A particle in a dodecomino

· · A · ·
· B C D E
F G H I ·
· J K L ·

A to L are unit squares. Bound the lowest eigenvalue λ of the continuum −∇² in the lettered region, with ψ = 0 on its walls. How is the kinetic energy shared between the directions?

Bounds, including the ranges in percent, are rounded outwards (lower ones down, upper ones up). Gaps and those ranges come from the printed bounds.

Enlarging the region lowers λ, so the enclosing 5×4 box gives λ ≥ π²(1/25 + 1/16) ≥ 1.011. Rounding it into a disc of the same area 12 also lowers it (Faber–Krahn), so λ ≥ 2.4048²π/12 ≥ 1.514. Along a wall-to-wall chord of length ℓ, the kinetic energy is at least π²/ℓ² per unit probability. Summed over the axis-parallel chords through a point, 1/ℓ² is 1/16 + 1/16 = 1/8 in C and H; 1/16 + 1/9 = 25/144 in B, D, G, I and K; 1/9 + 1/9 = 2/9 in J and L; 1/16 + 1 = 17/16 in A, E and F. So λ ≥ π²/8 ≥ 1.233.

The inscribed 3×3 rectangle BCDGHIJKL gives λ ≤ 2π²/9 ≤ 2.194. A better trial state mixes the normalized ground states of four rectangles, each extended by zero: u₁ on BCDGHIJKL (3×3, level 2.194), u₂ on ACHK (1×4, level 10.49), u₃ on BCDE (4×1, level 10.49) and u₄ on FGHI (4×1, level 10.49). Where they overlap, (∫uᵢuⱼ, ∫∇uᵢ·∇uⱼ) is (0.638, 1.10) for u₁u₂ and u₁u₄; (0.319, 0.547) for u₁u₃; (0.335, 0.415) for u₂u₃ and u₂u₄. These are rounded to the safe side, and ψ = 50u₁ + 2u₂ + u₃ + 2u₄ has ∫ψ² ≥ 2800.12 and ∫|∇ψ|² ≤ 6079.09, so λ ≤ 2.172.

Hersch's method gives each shared edge its own number p, and adds p∫ψ² over that edge to the energy on one side and −p∫ψ² on the other, which changes nothing in total. Each square then separates into intervals with these Robin coefficients at their ends (∞ at walls), and λ is at least the lowest square's level. The table gives each interval's two coefficients and its ground state, with rounded constants and coordinates measured within the square, and adds up the exact levels, each rounded down.

square | x ends: ground state | y ends: ground state | level ≥
A | (∞, ∞): sin(πx) | (−2.83, ∞): sinh(2.81(1−y)) | 9.869 − 7.894 = 1.975
B | (∞, −0.66): sin(0.976x) | (−0.65, ∞): sin(0.990(1−y)) | 0.953 + 0.979 = 1.932
C | (0.66, 0.79): cos(1.13x − 0.53) | (−0.43, 2.83): sin(0.803(1−y) + 0.28) | 1.287 + 0.644 = 1.931
D | (−0.79, 2.83): sinh(0.342(1−x) + 0.12) | (−0.2, ∞): sin(1.43(1−y)) | −0.117 + 2.050 = 1.933
E | (−2.83, ∞): sinh(2.81(1−x)) | (∞, ∞): sin(πy) | −7.894 + 9.869 = 1.975
F | (∞, −2.83): sinh(2.81x) | (∞, ∞): sin(πy) | −7.894 + 9.869 = 1.975
G | (2.83, −0.46): sin(0.766x + 0.26) | (0.88, 0.65): cos(1.16y − 0.65) | 0.586 + 1.345 = 1.931
H | (0.46, 0.58): cos(0.976x − 0.44) | (0.65, 0.43): cos(0.990y − 0.58) | 0.953 + 0.980 = 1.933
I | (−0.58, ∞): sin(1.08(1−x)) | (0.67, 0.2): cos(0.877y − 0.65) | 1.159 + 0.768 = 1.927
J | (∞, −0.41): sin(1.26x) | (∞, −0.88): sin(0.593y) | 1.575 + 0.351 = 1.926
K | (0.41, 0.64): cos(0.977x − 0.40) | (∞, −0.65): sin(0.990y) | 0.954 + 0.979 = 1.933
L | (−0.64, ∞): sin(1.00(1−x)) | (∞, −0.67): sin(0.963y) | 1.005 + 0.927 = 1.932

Hence λ ≥ 1.926, set by J. Subdividing tightens this. Each row below uses the optimal p on its grid for the lower bound, and Rayleigh–Ritz with piecewise biquadratic functions for the upper one. Graded parts grow as 1:3:5:… from both ends.

parts per side | numbers p | functions | lower | upper | gap/upper | time
1 | 15 | 31 | 1.932 | 2.036 | 5.1% | 6 ms
2 equal | 78 | 157 | 1.955 | 2.022 | 3.3% | 10 ms
4 equal | 348 | 697 | 1.982 | 2.016 | 1.7% | 40 ms
8 equal | 1464 | 2929 | 1.998 | 2.014 | 0.79% | 0.1 s
8 graded | 1464 | 2929 | 2.0050 | 2.0118 | 0.34% | 0.1 s
16 graded | 6000 | 12001 | 2.0095 | 2.0116 | 0.10% | 0.7 s

The certificate's 1.926 closes 83% of the gap between Faber–Krahn's 1.514 and the upper bound 2.0116.

Let T be the ground state's kinetic energy along the x axis. Multiplying that term by t is the same as dividing lengths along the axis by √t, and the new level is at most 2.0116 + (t − 1)T.

t | lower | upper | hence
0.25 | 1.1969 | 1.1992 | T ≤ 1.09
0.64 | 1.6435 | 1.6462 | T ≤ 1.03
0.81 | 1.8189 | 1.8219 | T ≤ 1.02
1.21 | 2.2117 | 2.2155 | T ≥ 0.952
1.44 | 2.4291 | 2.4334 | T ≥ 0.948
4 | 4.638 | 4.650 | T ≥ 0.875

With 2.0095 ≤ λ ≤ 2.0116, T is 47% to 51% of λ along x (the best trial state has 48.9%).